Searching for the best lower bound from a fixed number of operators: 8 electrons in 6 orbitals of hydroxyacetone with its C4–O5 bond stretched to 3.40 Å

Hydroxyacetone (C₃H₆O₂, SMILES CC(=O)CO, with its heavy atoms numbered from the left), with its C4–O5 bond stretched from 1.40 to 3.40 Å. Bond lengths in Å: C4–H10 1.10. We keep 8 electrons in 6 atom-centred combinations of RHF/6-31G orbitals, and freeze the other 32. They are 1 = sp(O5), 2 = sp(C4→H10), 3 = s(H10), 4 = p(O5), 5 = p(C4→O5), 6 = p(O5→C4).

Let a_p and b_p remove an up and a down electron from orbital p, and E_pq = a_p†a_q + b_p†b_q. Then H = Σ h_pq E_pq + ½ Σ (pq|rs) (E_pq E_rs − δ_qr E_ps) is defined by these rounded integrals, with h_pq = h_qp and (pq|rs) = (qp|rs) = (rs|pq). Any others are set to zero. That can drop small repulsion integrals, apart from their mean field, which we add to h. With that and the rounding, this H is only a model of the active space. Energies are in millihartree.
h11 = −4322, h22 = −2269, h33 = −1884, h44 = −3789, h55 = −2153, h66 = −3685, h12 = 1, h13 = −2, h14 = −2, h15 = −1, h16 = −57, h23 = −420, h24 = −2, h25 = −91, h26 = 6, h34 = 1, h35 = 18, h36 = −1, h56 = 39
(11|11) = 863, (11|22) = 155, (11|33) = 134, (11|44) = 733, (11|55) = 175, (11|66) = 702, (22|22) = 796, (22|33) = 489, (22|44) = 152, (22|55) = 588, (22|66) = 167, (33|33) = 819, (33|44) = 132, (33|55) = 358, (33|66) = 140, (44|44) = 772, (44|55) = 171, (44|66) = 667, (55|55) = 602, (55|66) = 188, (66|66) = 711
(14|14) = 124, (16|16) = 117, (23|23) = 13, (25|25) = 63, (35|35) = 6, (46|46) = 37, (56|56) = 3
(11|15) = −2, (11|16) = −7, (11|25) = 9, (11|35) = 5, (11|56) = −12, (22|15) = −3, (22|16) = 14, (22|23) = 4, (22|25) = 4, (22|35) = −2, (22|56) = −22, (33|14) = 3, (33|16) = 10, (33|23) = 23, (33|25) = −6, (33|26) = 2, (33|35) = −27, (33|36) = −5, (33|56) = −8, (44|25) = 8, (44|35) = 5, (44|56) = −11, (55|15) = −2, (55|16) = 18, (55|23) = −11, (55|25) = 17, (55|26) = −2, (55|35) = 10, (55|56) = −16, (66|16) = 8, (66|25) = 9, (66|35) = 5, (66|56) = −11
(14|46) = 4, (15|16) = −3, (16|25) = 2, (16|56) = 2, (23|35) = −3, (25|26) = −5, (25|35) = 2, (25|56) = 2

E₀ is the lowest energy of this finite-basis H for 8 electrons with total spin 0. ⟨H⟩ is linear in the moments γ_pq = ⟨E_pq⟩ and Γ(pq|rs) = ⟨E_pq E_rs⟩ − δ_qr γ_ps, the spin-free one- and two-electron reduced density matrices (RDMs). As H is real, we can take the state to be real, with γ_pq = γ_qp and Γ(pq|rs) = Γ(rs|pq) = Γ(qp|sr). Minimizing ⟨H⟩ over all values of the moments that meet a chosen set of necessary conditions is a semidefinite program, and gives a lower bound (the variational 2-RDM method, or bootstrap).

Our operators are the excitations E_pq, the triplet excitations M_pq = √6 b_p†a_q, the singlet pairs S_pq = b_q a_p + b_p a_q, the triplet pairs T_pq = √6 a_q a_p, the hole pairs S† and T†, and c_p = √2 a_p and c†. The square roots only clear fractions. Averaging a state over all directions of its spin leaves γ and Γ unchanged, so we always do so, for trial states too. Then γ and Γ determine the averages of our operators' products. Normal ordering gives
⟨E_pq†E_rs⟩ = δ_pr γ_qs + Γ(qp|rs)
⟨M_pq†M_rs⟩ = 3δ_pr γ_qs − Γ(qp|rs) − 2Γ(qs|rp)

The N-representability conditions that we impose are:
- Sum rules, two for the number of electrons and one for the total spin: Σ γ_pp = 8, Σ_r Γ(pq|rr) = 7γ_pq and Σ_r Γ(pr|rq) = −2γ_pq.
- Box bounds: 0 ≤ γ_pp ≤ 2, 0 ≤ Γ(pp|qq) ≤ 4, and any other γ is within ±1 and Γ within ±2.
- ⟨A†A⟩ ≥ 0 for each single operator A above.
- The square O†O has ⟨O†O⟩ ≥ 0 for every real combination O of the operators in a chosen basis, so that their moment matrix ⟨A†B⟩ is positive semidefinite. It has a block for each type of operator, and the constant 1 counts as type E. Complete blocks give the P (S, T), Q (S†, T†) and G (E, M) conditions.

This H is small enough to diagonalize, so we do that first. To make a trial state, we take the main kets of the exact lowest state, and optimize and round their amplitudes. This trial state, which we don't normalize, gives an upper bound. In its kets, pq creates the singlet pair a_p†b_q† + a_q†b_p†, and pp creates a_p†b_p†.
ψ = 50|11 23 44 56⟩ + 45|11 22 44 56⟩ + 36|11 33 44 56⟩ + 15|11 22 44 66⟩ + 14|11 23 44 66⟩ + 8|11 33 44 66⟩ + 7|11 23 44 55⟩ − 6|11 22 36 44⟩ + 6|11 22 44 55⟩ + 5|11 33 44 55⟩ + 4|11 26 33 44⟩ + 3|11 25 36 44⟩ + |11 26 44 55⟩ − |15 23 44 66⟩
Its energy is U ≈ −16284.089, and its correlation energy, counted from the determinant of its most occupied natural orbitals, is 168. The orbitals hold 2.00, 1.10, 0.91, 2.00, 0.96 and 1.03 electrons. By the gap we mean U minus the lower bound, and by a gain or loss a rise or fall of the lower bound. We also solve with complete blocks beforehand, and use that bound and E₀ to judge our progress and decide when to stop.

We start with the operators that act only within orbitals {1, 2, 3, 6} or {4, 5}:
Complete blocks: c, c†
Block E: all but E14, E15, E24, E25, E34, E35, E41, E42, E43, E46, E51, E52, E53, E56, E64 and E65
Block M: all but M14, M15, M24, M25, M34, M35, M41, M42, M43, M46, M51, M52, M53, M56, M64 and M65
Block S: all but S14, S15, S24, S25, S34, S35, S46 and S56
Block S†: all but S14†, S15†, S24†, S25†, S34†, S35†, S46† and S56†
Block T: T12, T13, T16, T23, T26, T36, T45
Block T†: T12†, T13†, T16†, T23†, T26†, T36†, T45†
The bound is then −16852.

We may add 12 operators, and want the smallest gap. We first choose them greedily. At each step we look for single operators or small groups that would rule out the current minimizer, and shortlist them, mainly by cheap estimates that use ψ. We try each candidate by solving again, and keep the one that raises the bound most per operator. Those that we show or work through are picked afterwards: the winner, and a sample that favours large gains and violations. Choices are made before rounding, and ties or very near ties are broken arbitrarily. Gains, losses and computed bounds follow from the rounded gaps, so a very small gain or loss shows as zero. Moments, matrix entries, weights and other diagnostics are each rounded from unrounded values, so they can disagree in the last digits, or show as zero when small. Numbers are computed in floating point unless they are called proved. Proved bounds are rounded outwards, and the windows between them come from the printed numbers, as do percentages. By the minimizer we mean the optimal moments, taken near their analytic centre if they aren't unique.

The dual solution is a certificate: it writes ⟨H⟩ as the bound plus nonnegative terms, such as weighted squares. A term's slack is its value in ψ, so the slacks add up to the gap and show where the bound, or ψ, falls short. In a tight certificate, an operator's square can therefore have a large weight only if the operator nearly annihilates ψ. A certificate's split into squares isn't unique, so squares that we quote in different places can come from different splits. In tables, O combines the new operators, and perhaps some already in the basis, so that its square has a negative average at the minimizer.

Step 1. The gap is 568. We try 27 candidates, and show 8.
Terms with most slack, taking at most one from each block: 64(2 − Γ(33|35)) has 130; 28(2 − Γ(25|33)) has 54; 28(2 − Γ(22|56)) has 43.
The off-diagonal moments that lower the minimizer's energy most, relative to ψ, are Γ(33|35) = 2 (−0.02 in ψ; coefficient −54 in ⟨H⟩, counting every term with this moment), Γ(25|55) = −2 (−0.01 in ψ; coefficient 34 in ⟨H⟩) and Γ(22|56) = 2 (0.46 in ψ; coefficient −44 in ⟨H⟩).
add | O | ⟨O†O⟩ | in ψ | gain
M53 | M53 + 0.8 M23 + 0.7 M32 | −17 | 1.4 | 200
M56 | M16 − M56 | −12 | 0.2 | 65
M65 | M65 − 0.7 M16 − 0.6 M66 | −16 | 0.6 | 79
S15 | S15 − 0.8 S55 + 0.8 S66 | −12 | 1.0 | 21
S25 | S25 + S55 | −7.6 | 0.49 | 77
S56 | S56 − 0.9 S55 − 0.7 S22 | −10 | 1.9 | 56
S25† | S25† + S55† | −7.7 | 0.40 | 77
S35† | S35† − 0.8 S33† − 0.7 S23† | −12 | 0.6 | 188
We keep M53, which moves an electron from s(H10) to p(C4→O5) and flips its spin.

Step 2. The gap is 368. We try 27 candidates, and show 10.
(a) The minimizer has Γ(25|62) = 2 (−0.23 in ψ; coefficient −10 in ⟨H⟩), Γ(16|52) = −2 (0.00 in ψ; coefficient 4 in ⟨H⟩), γ55 = 1.00, γ56 = 0.91, γ66 = 1.02, Γ(16|61) = −1.02, Γ(16|62) = 0.00, Γ(25|52) = −0.67 and Γ(26|62) = −0.42. For O = E25 − 0.8 E26 + 0.6 E16,
⟨O†O⟩ = [γ55 + Γ(25|52)] + 0.64[γ66 + Γ(26|62)] + 0.36[γ66 + Γ(16|61)] − 1.6[γ56 + Γ(25|62)] + 1.2Γ(16|52) − 0.96Γ(16|62) = 0.33 + 0.38 + 0.00 − 4.66 − 2.40 + 0.00 = −6.35, against 0.45 in ψ.
Adding E25 would constrain Γ(25|55), Γ(25|26), Γ(22|25), Γ(25|62) and 3 more, whose box-bound terms have slack 32 + 20 + 20 + 9 + 20 = 101. It gains 152.
(b) The minimizer has Γ(15|66) = −2 (−0.01 in ψ; coefficient 0 in ⟨H⟩), Γ(16|65) = −2 (0.00 in ψ; coefficient 4 in ⟨H⟩), Γ(11|66) = 2.04, Γ(55|66) = 1.02 and Γ(56|65) = 0.96. For O = M16 − M56,
⟨O†O⟩ = [3γ66 − 2Γ(11|66) − Γ(16|61)] + [3γ66 − 2Γ(55|66) − Γ(56|65)] + 2[2Γ(15|66) + Γ(16|65)] = 0.00 + 0.06 − 12.00 = −11.94, against 0.2 in ψ.
Adding M56 would constrain Γ(22|56), Γ(56|66), Γ(45|64), Γ(25|62) and 7 more, whose box-bound terms have slack 34 + 14 + 10 + 9 + 47 = 114. It gains 63.
Gains from other candidates: E35 → 70; E51 → 33; M35 → 30; M52 → 150; M65 → 74; S25 → 74; S25† → 101; T25† → 47.
We keep E25, which moves an electron from p(C4→O5) to sp(C4→H10).

Step 3. The gap is 216.2. We try 24 candidates.
Slack in each block or other part of the certificate, leaving out any that rounds to zero: box bounds 138, E 28, M 15, S 3, S† 4, c 19, c† 9.
Off the diagonal, the energy is lowered most by Γ(22|56) = 2 (0.46 in ψ; coefficient −44 in ⟨H⟩), Γ(55|56) = 2 (0.13 in ψ; coefficient −32 in ⟨H⟩), Γ(11|56) = 2 (0.81 in ψ; coefficient −24 in ⟨H⟩) and Γ(44|56) = 2 (0.81 in ψ; coefficient −22 in ⟨H⟩).
As a check, we then solve for each operator not yet in block E, with these gains: E14 → 14.7; E15 → 46.2; E24 → 0.0; E34 → 0.0; E35 → 24.0; E41 → 14.5; E42 → 0.0; E43 → 0.0; E46 → 2.4; E51 → 38.6; E52 → 10.6; E53 → 22.5; E56 → 52.0; E64 → 2.3; E65 → 46.6.
And for each not yet in block M: M14 → 7.9; M15 → 45.1; M24 → 0.0; M25 → 14.8; M34 → 0.0; M35 → 18.3; M41 → 8.0; M42 → 0.0; M43 → 6.0; M46 → 1.7; M51 → 40.1; M52 → 48.2; M56 → 42.9; M64 → 0.0; M65 → 53.2.
And for each not yet in block S: S14 → 3.5; S15 → 28.6; S24 → 0.0; S25 → 29.3; S34 → 0.0; S35 → 18.3; S46 → 0.0; S56 → 37.8.
The best of these is also the best of our candidates. We keep M65, which moves an electron from p(C4→O5) to p(O5→C4) and flips its spin. To see why M65 and M55 go together, note that M65|11 23 44 55⟩ = −M55|11 23 44 56⟩. These kets have amplitudes 7 and 50 in ψ, so they cancel in M65 + 0.14 M55. Its square averages to 0.0037 in ψ, against 0.060 for M65 alone. The new certificate has M65 in the square of M65 − 0.11 M53 + 0.1 M22 + 0.08 M55 + …, with weight 29, and its cross terms with M65 supply −14 of the coefficient −32 of Γ(55|56) in ⟨H⟩.

Steps 4 to 12, showing only what we keep:
step | gap | add | O | ⟨O†O⟩ | in ψ | gain
4 | 163.0 | E65 | E65 + 0.9 E61 − 0.8 E66 | −3.2 | 2.3 | 63.7
5 | 99.3 | E15 | E15 − 0.8 E22 + 0.6 E44 | −5.2 | 0.36 | 26.9
6 | 72.4 | E53 | E53 + E55 − 0.8 E33 | −1.0 | 0.79 | 20.8
7 | 51.6 | E52 | E52 − 0.9 E23 − 0.8 E53 + 0.6 E22 | −1.0 | 0.14 | 13.5
8 | 38.1 | E56 | E22 − 0.9 E66 + 0.6 E32 − 0.6 E44 + 0.6 E55 − 0.4 E56 | −0.15 | 0.25 | 12.2
9 | 25.87 | E14 | E14 + 0.7 E33 | −2.2 | 0.60 | 11.93
10 | 13.94 | E35 | E45 − 0.8 E35 − 0.7 E25 | −0.48 | 0.039 | 5.67
11 | 8.27 | S56† | S66† + 0.8 S55† + 0.4 S56† | −0.25 | 0.019 | 1.67
12 | 6.60 | S25† | S55† + 0.3 S25† + 0.3 S56† | −0.025 | 0.0046 | 1.19

With 12 operators added, the bound is −16289.50 and the gap is 5.41.

Later choices can make earlier ones redundant, so we next try swaps. We take out each of the added operators in turn, try up to 20 likely others in its place, and list the best of them. For up to seven rounds we make the best swap, unless it gains very little. After the first round, a table may show only the best swap and a random sample of the others.

Swap 1. The gap is 5.41.
Terms with most slack: the square of E25 + 0.79 E35 + 0.71 E22 − 1.06 + … with weight 43 has 1.4; the square of M22 − 0.89 M23 + 0.41 M32 + 0.15 M12 + … with weight 63 has 0.8; the square of S11† − 0.45 S16† + 0.29 S13† + 0.26 S44† + … with weight 138 has 0.32.
take out | gap without it | put in | gap then
E14 | 17.31 | E41 | 5.78
E15 | 5.67 | M25 | 5.06
E25 | 9.76 | M35 | 8.01
E35 | 8.54 | M52 | 6.08
E52 | 12.42 | M35 | 8.00
E53 | 20.48 | M35 | 9.25
E56 | 8.47 | M56 | 7.31
E65 | 7.91 | M56 | 7.07
M53 | 5.51 | M25 | 4.92
M65 | 11.52 | S46† | 6.38
S25† | 6.60 | T25 | 5.48
S56† | 8.23 | T25 | 6.77
Without M53, the minimizer has Γ(24|55) = 0.14 (0.00 in ψ; coefficient 0 in ⟨H⟩) and Γ(45|54) = −0.935 (−0.963 in ψ; coefficient 0 in ⟨H⟩). For A = M45, B = M25 and C = M36,
⟨A†A⟩ = 3γ55 − 2Γ(44|55) − Γ(45|54) = 0.000
⟨A†B⟩ = −2Γ(24|55) − Γ(25|54) = −0.18, ⟨B†B⟩ = 3γ55 − 2Γ(22|55) − Γ(25|52) = 1.41
⟨A†C⟩ = −2Γ(34|56) − Γ(36|54) = 0.00, ⟨B†C⟩ = −2Γ(23|65) − Γ(25|63) = −0.66, ⟨C†C⟩ = 3γ66 − 2Γ(33|66) − Γ(36|63) = 1.81
So O = A + 0.1B + 0.05C has ⟨O†O⟩ = −0.024, against 0.012 in ψ.
We swap M53 for M25.

Swap 2. The gap is 4.92.
Slack by part: E 3.15, M 0.96, S 0.11, S† 0.68, c† 0.02.
take out | gap without it | put in | gap then
E15 | 5.16 | M52 | 4.82
E52 | 8.43 | M35 | 6.43
E53 | 15.47 | M35 | 6.66
E56 | 8.26 | M56 | 6.96
S25† | 5.94 | S35† | 5.21
S56† | 7.23 | M56 | 6.16
Without E15, the minimizer has Γ(15|22) = 0.031 (−0.003 in ψ; coefficient −6 in ⟨H⟩) and Γ(16|22) = 0.033 (0.011 in ψ; coefficient 28 in ⟨H⟩). For A = M12, B = M52 and C = M62,
⟨A†A⟩ = 3γ22 − 2Γ(11|22) − Γ(12|21) = 0.0019
⟨A†B⟩ = −Γ(12|25) − 2Γ(15|22) = −0.059, ⟨B†B⟩ = 3γ22 − 2Γ(22|55) − Γ(25|52) = 1.82
⟨A†C⟩ = −Γ(12|26) − 2Γ(16|22) = −0.045, ⟨B†C⟩ = −2Γ(22|56) − Γ(25|62) = −0.74, ⟨C†C⟩ = 3γ22 − 2Γ(22|66) − Γ(26|62) = 1.48
So O = A + 0.06B + 0.06C has ⟨O†O⟩ = −0.0040, against 0.0059 in ψ.
We swap E15 for M52.

Swap 3. The gap is 4.82.
take out | gap without it | put in | gap then
E14 | 24.62 | E41 | 5.06
E25 | 9.13 | M35 | 6.95
E35 | 6.43 | S35† | 5.79
E52 | 8.89 | M53 | 6.29
E53 | 13.18 | M35 | 6.64
E56 | 9.02 | M56 | 7.00
E65 | 7.05 | M56 | 6.31
M25 | 5.43 | T25 | 5.09
M52 | 5.16 | S56 | 4.88
M65 | 18.75 | M56 | 6.34
S25† | 5.81 | S35† | 5.13
S56† | 18.89 | M15 | 6.86
These swaps would gain very little, if anything, so we stop.

A greedy search favours the blocks that it has already opened. So for each block that lacks more than 6 operators at the start, we also try filling it first, and using the others only once it stops gaining. In both stages we undo any last steps that gain little per operator. These are the operators picked, with the gap after each:
Block E first: E53 → 371; E25 → 217.0; E56 → 154.2; E65 → 103.9; E15 → 62.8; E52 → 33.4; E14 → 21.36; E35 → 13.74; E42 → 13.43; E43 → 12.41; M65 → 7.16; S56† → 5.84.
Block M first: M53 → 368; M52 → 217.7; M65 → 149.8; M15 → 110.0; M56 → 78.8; M35 → 44.7; M25 → 35.2; M43 → 27.90; M14 → 22.03; M42 → 21.63; M46 → 21.31; E65 → 11.81.
Block S first: S35 → 409; S25 → 331; S56 → 273.3; S15 → 244.9; S46 → 241.6; S34 → 235.4; S24 → 225.7; E52 → 103.9; E65 → 77.4; M35 → 55.8; E56 → 38.3; E14 → 25.55.
Block S† first: S35† → 380; S25† → 301; S56† → 236.5; S46† → 228.3; S15† → 196.9; E52 → 65.4; E65 → 45.3; E14 → 33.4; E53 → 18.41; M65 → 12.42; E25 → 9.09; E56 → 6.20.
Block T first: we find no operator or small group in it that is worth adding.
Block T† first: T25† → 557; T46† → 547; M53 → 317; M52 → 197.4; M65 → 133.1; S56† → 72.2; M35 → 54.6; M15 → 39.8; E14 → 27.85; M25 → 18.43; E35 → 13.56; E65 → 9.85.
We also try a beam search, with a tighter shortlist. It extends each basis by only its most promising candidates, and keeps the best four such bases of each size, counting those with equal gaps as one. It picks these, with the gap after each: E35 → 383; E25 → 215.2; E56 → 154.0; E65 → 100.8; E15 → 56.8; M35 → 36.3; E14 → 24.32; E52 → 15.87; E53 → 12.21; M65 → 7.50; S56† → 5.86; S25† → 5.03.

We can also work downwards, by completing blocks and then repeatedly dropping the new operators that the certificate needs least, until few enough are left:
blocks completed | new operators | gap with them all | left after pruning | gap
all | 64 | 3.19 | E25, E52, E53, E56, E65, M65, S25†, S35†, S46†, S56†, T24†, T34† | 25.65
We also try completing block E or block M, but even that doesn't beat the greedy choice, so we don't prune them.

The best choice that we kept is E14, E25, E35, E52, E53, E56, E65, M25, M52, M65, S25† and S56†, with a gap of 4.82 against the greedy 5.41. It has 10 operators in common with the greedy choice.

Completing every block, which gives all of P, Q and G, would leave a gap of 3.19. Adding the T1 and T2 conditions as well, ⟨O†O + OO†⟩ ≥ 0 for every cubic O, would leave 0.894.

The sum-of-squares certificate for the conditions that we chose, rounded to rational numbers and verified in exact arithmetic, proves E₀ ≥ −16288.91. These are some of its main squares:
weight | operator | slack
615 | E22 + 0.46 E33 + 0.35 E55 − 2.08 + … | 0.32
254 | E33 + 0.46 E23 − 0.36 E32 − 1.14 + … | 0.22
85 | M22 − 0.66 M23 + 0.52 M32 + 0.16 M65 + … | 0.64
47 | E25 + 0.7 E35 − 0.35 E52 + 0.29 E53 + … | 1.23
21 | S23 − 0.92 S33 − 0.38 S22 − 0.35 S55 + … | 0.08
16 | M32 + 0.62 M23 − 0.47 M33 − 0.18 M26 + … | 0.19
The sum E22 + E33 counts the electrons in sp(C4→H10) and s(H10) together, and that number fluctuates much less than its parts: its variance is 0.0062 in ψ, against 0.40 for E22 alone.
The operator E33 − 0.9 E32 takes an electron from the antibonding combination of s(H10) and sp(C4→H10), φ3 − 0.9φ2 (where φ_p is orbital p), which holds only 0.03 electrons. So its square averages to only 0.056 in ψ, against 1.2 for E33 alone.
The operator M22 + 0.9 M32 puts an electron into the bonding combination of sp(C4→H10) and s(H10), φ2 + 0.9φ3, which already holds 1.98 electrons. So its square averages to only 0.055 in ψ, against 1.8 for M22 alone.

With the trial state, we have proved −16288.91 ≤ E₀ ≤ −16284.08, a window of 4.83, or 2.9% of ψ's correlation energy. Our earlier diagonalization gave E₀ ≈ −16284.98, so the lower bound is off by 3.93 and the upper by 0.90.